Electrons at fillings 1/7, 2/7 and 1/2 of the n = 1 Landau level, in an inversion layer

Spin-polarized electrons on the infinite plane are confined to the n = 1 Landau level, with ν particles per flux quantum. Lengths are in magnetic lengths ℓ, and energies in e²/ℓ. The Coulomb law is averaged over a frozen Fang–Howard profile of density ∝ z² exp(−z/0.3). The pair potential v(r) has the transform v̂(k) = (2π/k)(8 + 2.7k + 0.27k²)/(8(1 + 0.3k)³). The level's form factor is F = 1 − (1/2)x, with x = k². We bound ε, the least interaction energy per particle less the uniform mean field, in this projected model.

Bounds are rounded outwards: lower ones and their terms down, and upper ones (the trial states' energies) up. Gaps and percentages come from the printed numbers.

The guiding centres Rⱼ have a structure factor s = ⟨|Σⱼ exp(ik·Rⱼ)|²⟩/N ≥ 0, averaged over angles and without the mean density's peak. Write x = k² and [f] = ∫s f exp(−x/2) dx. A particle has on average aₘ = 2ν − 2(−1)ᵐ + [Lₘ] ≥ 0 partners of relative angular momentum m, with Laguerre's Lₘ(x). The statistics make aₘ = 0 for even m. With U = (1 − (1/2)x)² v̂/(4π), ε = ε₀ + [U]/2, where ε₀ = −½∫U exp(−x/2) dx = −0.32514, rounded down. Since s ≥ 0, any W ≤ U has [W] ≤ [U]. A certificate is a W whose moment the constraints bound from below. Interval arithmetic proves each inequality for all x > 0.

Those are the pair constraints. For three-fermion operators O, ⟨O†O + OO†⟩ ≥ 0 gives matrix conditions on the same unknowns. T2 is for a pair with odd m and a hole with angular momentum j about it, up to some m + j. Its diagonal is aₘ/4 + [ψ] ≥ 1, where ψ = 2(i!/(i + l)!) xˡ Lᵢ⁽ˡ⁾(x)² exp(−x/2), i = min(m, j) and l = |m − j|. T1 is for three particles, up to some total angular momentum, and starts with 3a₁ + a₃ ≥ 16 − 16/(3ν).

ν = 1/7.
W = 0.149L₀ + 0.0733L₁ + 0.0828L₂ + 0.0353L₃ + 0.0136L₄ + 0.0047L₅ = 0.3587 − 0.4227x + 0.3173x²/2 − 0.1367x³/6 + 0.0371x⁴/24 − 0.0047x⁵/120 ≤ U

x | 0.5 | 1.3 | 2 | 5.1 | 7 | 13.1
U | 0.2804 | 0.0318 | 0 | 0.2180 | 0.4358 | 1.249
W | 0.1843 | 0.0315 | −0.0109 | 0.2178 | 0.4122 | 1.243

So [W] = 0.2642 − 0.7174ν + 0.0733a₁ + 0.0353a₃ + 0.0047a₅, and ε ≥ −0.32514 + 0.08085 = −0.24429.

ν = 2/7.
W = 0.0616L₀ + 0.0132L₁ + 0.0458L₂ + 0.0132L₃ + 0.0031L₄ + 0.0005L₅ = 0.1374 − 0.1593x + 0.109x²/2 − 0.0306x³/6 + 0.0056x⁴/24 − 0.0005x⁵/120 ≤ U

x | 0.5 | 1 | 2.2 | 4 | 7.8 | 10 | 15 | 20.1
U | 0.2804 | 0.0780 | 0.0018 | 0.1105 | 0.5350 | 0.8221 | 1.519 | 2.261
W | 0.0708 | 0.0277 | 0.0017 | 0.1013 | 0.5338 | 0.8111 | 1.446 | 1.955

So [W] = 0.1672 − 0.2748ν + 0.0132a₁ + 0.0132a₃ + 0.0005a₅, and ε ≥ −0.32514 + 0.04434 = −0.28080.

ν = 1/2. Use T2 for m = 1 and j = 2, with ψ = x(2 − x)² exp(−x/2). The optimum with pair constraints alone violates it, with a₁/4 + [ψ] = 0.700.
W = 0.0473L₀ + 0.017675L₁ + 0.0314L₂ + 0.0036L₃ + 0.0275ψ = 0.099975 − 0.091275x + 0.0422x²/2 − 0.0036x³/6 + 0.0275ψ ≤ U

x | 0.5 | 1 | 1.7 | 4 | 7.3 | 12.7
U | 0.2804 | 0.0780 | 0.0048 | 0.1105 | 0.4726 | 1.193
W | 0.0836 | 0.0459 | 0.0046 | 0.0936 | 0.4712 | 1.185

So [W] = 0.061575 + 0.0275(a₁/4 + [ψ] − 1) + 0.0036(3a₁ + a₃ − 16/3), and ε ≥ −0.32514 + 0.03078 = −0.29436.

Upper bounds come from Hartree–Fock states. Uniform occupation gives νε₀, and each density wave adds its direct energy less its exchange.

State | ν = 1/7 | ν = 2/7 | ν = 1/2
uniform occupation | −0.0464 | −0.0928 | −0.1625
stripes | −0.1920 (period 6.1) | −0.2345 (period 5.2) | −0.2668 (period 5.1)
triangular Wigner crystal | −0.2264 | −0.2530 | −0.2648
triangular crystal of 2-particle bubbles | −0.1590 | −0.2397 | −0.2710
triangular crystal of 3-particle bubbles | – | −0.2037 | −0.2670

Optimized lower bounds follow, first from the pair constraints up to a given m, and last with one group of them left out.

Constraints | ν = 1/7 | ν = 2/7 | ν = 1/2 | Time
s ≥ 0 alone | −0.3252 | −0.3252 | −0.3252 | –
m ≤ 1 | −0.3252 | −0.3252 | −0.3252 | 0.04 s
m ≤ 3 | −0.2610 | −0.2820 | −0.2992 | 0.04 s
m ≤ 5 | −0.2442 | −0.2806 | −0.2991 | 0.07 s
m ≤ 7 | −0.2384 | −0.2799 | −0.2991 | 0.06 s
m ≤ 11 | −0.2362 | −0.2796 | −0.2989 | 0.1 s
m ≤ 15 | −0.2362 | −0.2793 | −0.2986 | 0.1 s
m ≤ 19 | −0.2361 | −0.2793 | −0.2986 | 0.1 s
pairs and T1 to 15 | −0.2361 | −0.2793 | −0.2917 | 0.2 s
pairs and T2 to 4 | −0.2361 | −0.2793 | −0.2943 | 0.1 s
pairs and T2 to 10 | −0.2361 | −0.2749 | −0.2902 | 0.4 s
pairs and T1 to 15 and T2 to 16 | −0.2359 | −0.2718 | −0.2880 | 1.3 s
m ≤ 19 without the statistics' zeros | −0.2362 | −0.2801 | −0.2990 | –
m ≤ 19 without aₘ ≥ 0 | −0.2804 | −0.2879 | −0.2991 | –

With gaps relative to the best trial state's gain over uniform occupation:
At ν = 1/7, −0.2359 ≤ ε ≤ −0.2264 (5.3%); T1 and T2 close 2.1% of the gap that pairs leave.
At ν = 2/7, −0.2718 ≤ ε ≤ −0.2530 (12%); T1 and T2 close 29% of the gap that pairs leave.
At ν = 1/2, −0.2880 ≤ ε ≤ −0.2710 (16%); T1 and T2 close 38% of the gap that pairs leave.

The first amplitudes at the relaxations' optima are uncertified, and 0 means under 0.0005.

m | 1 | 3 | 5 | 7
pseudopotential Vₘ | 0.387 | 0.297 | 0.227 | 0.191
ν = 1/7: aₘ with pair constraints | 0 | 0 | 0 | 0
with T1 and T2 | 0 | 0 | 0 | 0
in the best trial state | 0 | 0.01 | 0.10 | 0.39
ν = 2/7: aₘ with pair constraints | 0 | 0 | 2.73 | 3.58
with T1 and T2 | 0.25 | 0 | 2.64 | 1.21
in the best trial state | 0.13 | 0.89 | 1.81 | 1.74
ν = 1/2: aₘ with pair constraints | 1.49 | 0 | 5.08 | 1.72
with T1 and T2 | 1.46 | 1.00 | 3.12 | 2.11
in the best trial state | 1.45 | 1.64 | 2.28 | 2.47